A ground-state bootstrap for a spin-½ chain with XXZ, YYX, XZ and X terms

Each site n ∈ ℤ has a spin ½, with Pauli matrices Xₙ, Yₙ, Zₙ, and

H = Σₙ [−XₙXₙ₊₁Zₙ₊₂ + YₙYₙ₊₁Xₙ₊₂ − 0.5 XₙZₙ₊₁ − 1.5 Xₙ].

Without a trial state, bound ⟨YₙYₙ₊₁Xₙ₊₂⟩ and the energy per site, e, in every translation-invariant ground state.

Bounds are rounded outwards (lower ones down, upper ones up). Widths and percentages come from the printed bounds.

A ground state is stationary and no local operator A can lower its energy, so ⟨[H, A]⟩ = 0 and ⟨A†[H, A]⟩ ≥ 0. Here

[H, Xₙ] = 2i(−0.5Xₙ₋₁Yₙ − Xₙ₋₂Xₙ₋₁Yₙ − Yₙ₋₁ZₙXₙ₊₁ − ZₙYₙ₊₁Xₙ₊₂),
[H, Yₙ] = 2i(−1.5Zₙ + 0.5Xₙ₋₁Xₙ − 0.5ZₙZₙ₊₁ + Xₙ₋₂Xₙ₋₁Xₙ + Yₙ₋₂Yₙ₋₁Zₙ − Xₙ₋₁ZₙZₙ₊₁ − ZₙXₙ₊₁Zₙ₊₂),
[H, Zₙ] = 2i(1.5Yₙ + 0.5YₙZₙ₊₁ − Yₙ₋₂Yₙ₋₁Yₙ + Xₙ₋₁YₙZₙ₊₁ + Yₙ₋₁XₙXₙ₊₁ + XₙYₙ₊₁Xₙ₊₂ + YₙXₙ₊₁Zₙ₊₂).

A semidefinite program over locally translation-invariant density matrices on four spins gives only ⟨YₙYₙ₊₁Xₙ₊₂⟩ ≥ −0.708. Each line adds one equation, or the real part of one inequality, rescaled and with its strings translated to the origin. It was picked for its gain and brevity, from up to 12 violated ones tried at that step. Its value at the previous optimum and the program's new bound follow. Any last steps that gained almost nothing are left out.
- A = X₁Y₂ + iX₁Z₂: ⟨6X₁ − 2Z₁ + X₁Z₂ − 4X₁Z₃ + 14X₁X₂Z₃ − 2X₁Z₂X₃ − 4Y₁Y₂X₃ − 4X₁X₂Z₃X₄⟩ ≥ 6 (was 2.83), and now ⟨YₙYₙ₊₁Xₙ₊₂⟩ ≥ −0.704.

Starting afresh from ⟨YₙYₙ₊₁Xₙ₊₂⟩ ≤ 0.708:
- A = Y₁X₂ + 2iZ₁X₂: ⟨15X₁ − 7X₁Z₂ + 8Y₁Y₂ + 12X₁X₂Z₃ − 30Y₁Y₂X₃ + 8X₁Y₂Y₃X₄⟩ ≥ 12 (was −21.21), and now ⟨YₙYₙ₊₁Xₙ₊₂⟩ ≤ 0.274.
- A = Z₁Y₂: ⟨3Y₁Y₂ − 3Z₁Z₂ + 2X₁X₃ − Z₁Z₂Z₃ − 2Y₁Y₂Y₃Y₄ − 2Z₁Z₂X₃Z₄⟩ = 0 (was 2.28), and now ⟨YₙYₙ₊₁Xₙ₊₂⟩ ≤ 0.204.
- A = Y₁X₂: ⟨5Z₁X₂ + 2Z₁Z₃ − X₁X₂X₃ − 2X₁X₂X₃X₄ − 2Y₁Y₂Z₃X₄ + 2Y₁Z₂Y₃X₄⟩ = 0 (was 2.62), and now ⟨YₙYₙ₊₁Xₙ₊₂⟩ ≤ 0.175.
- A = Y₁Z₂: ⟨Z₁ − 2X₁X₂ + 2X₁Z₂ − 3Y₁Y₂ + 3Z₁Z₂ + 2Y₁Y₃ − X₁X₂Z₃ − Y₁Y₂Z₃ − 2X₁X₂X₃Z₄ − 2Y₁X₂Y₃X₄ − 2Y₁Y₂X₃Z₄ − 2Y₁Y₂Z₃Z₄⟩ = 0 (was −1.05), and now ⟨YₙYₙ₊₁Xₙ₊₂⟩ ≤ 0.157.

Starting afresh from e ≤ 1.712:
- A = 2Y₁Y₂ + iY₁Z₂: ⟨30X₁ − 4Z₁ − 12X₁X₂ + 3X₁Z₂ + 8Y₁Y₂ + 22X₁X₂Z₃ − 4X₁Z₂X₃ − 24Y₁Y₂X₃ − 8X₁X₂Z₃X₄ + 8Y₁Y₂X₃X₄⟩ ≥ 12 (was −51.06), and now e ≤ 0.219.
- A = 2Y₁ + Y₁X₂: ⟨15X₁ + 12X₁X₂ + 9X₁Z₂ + 8X₁Z₃ + 28X₁X₂Z₃ + 4X₁Z₂X₃ − 14Y₁Y₂X₃ + 8X₁X₂Z₃X₄ − 8Y₁Y₂X₃X₄⟩ ≥ 0 (was −14.83), and now e ≤ 0.136.
- A = Z₁Y₂ + 2iZ₁Z₂: ⟨30X₁ − 4Z₁ − 12X₁X₂ + X₁Z₂ + 18X₁X₂Z₃ − 20Y₁Y₂X₃ + 8Y₁Y₂X₃X₄⟩ ≥ 12 (was 0.24), and now e ≤ −0.013.

The state may be averaged over complex conjugation and over the Pauli strings that commute with H, which settles many equations. With the remaining ones that fit the window (for single strings A within it), and the inequalities of all A on k adjacent spins, the bounds are as follows. Widths are those of e, relative to the estimate |e| ≈ 1.94796 from the trial state below.

spins | k | equations | ⟨YₙYₙ₊₁Xₙ₊₂⟩ | e | width / |e| | time
3 | 1 | 1 | −1 to 0.508 | −2.082 to 0.590 | 137% | 0.04 s
4 | 2 | 5 | −0.638 to −0.062 | −1.964 to −0.789 | 60% | 0.1 s
5 | 3 | 22 | −0.184 to −0.127 | −1.94895 to −1.878 | 3.6% | 2 s
6 | 3 | 92 | −0.160 to −0.130 | −1.9486 to −1.908 | 2.1% | 26 s

A matrix-product state of bond dimension 32 has ⟨YₙYₙ₊₁Xₙ₊₂⟩ = −0.1335 and proves e ≤ −1.94796. On five spins:

conditions | ⟨YₙYₙ₊₁Xₙ₊₂⟩
equations only | −0.546 to 0.546
equations, k = 1 | −0.542 to 0.176
equations, k = 2 | −0.472 to −0.107
equations, k = 3 | −0.184 to −0.127
e ≤ −1.94796 only | −0.161 to −0.109
equations, k = 3, e ≤ −1.94796 | −0.1372 to −0.1310

On five spins positivity alone gives e ≥ −1.94928, and commutators raise that to −1.94895, closing about 25% of its gap to −1.94796. Without a trial state, the best bounds are −0.160 ≤ ⟨YₙYₙ₊₁Xₙ₊₂⟩ ≤ −0.130 and −1.9486 ≤ e ≤ −1.908. They come from the first table's row for six spins. The programs' certificates are not printed.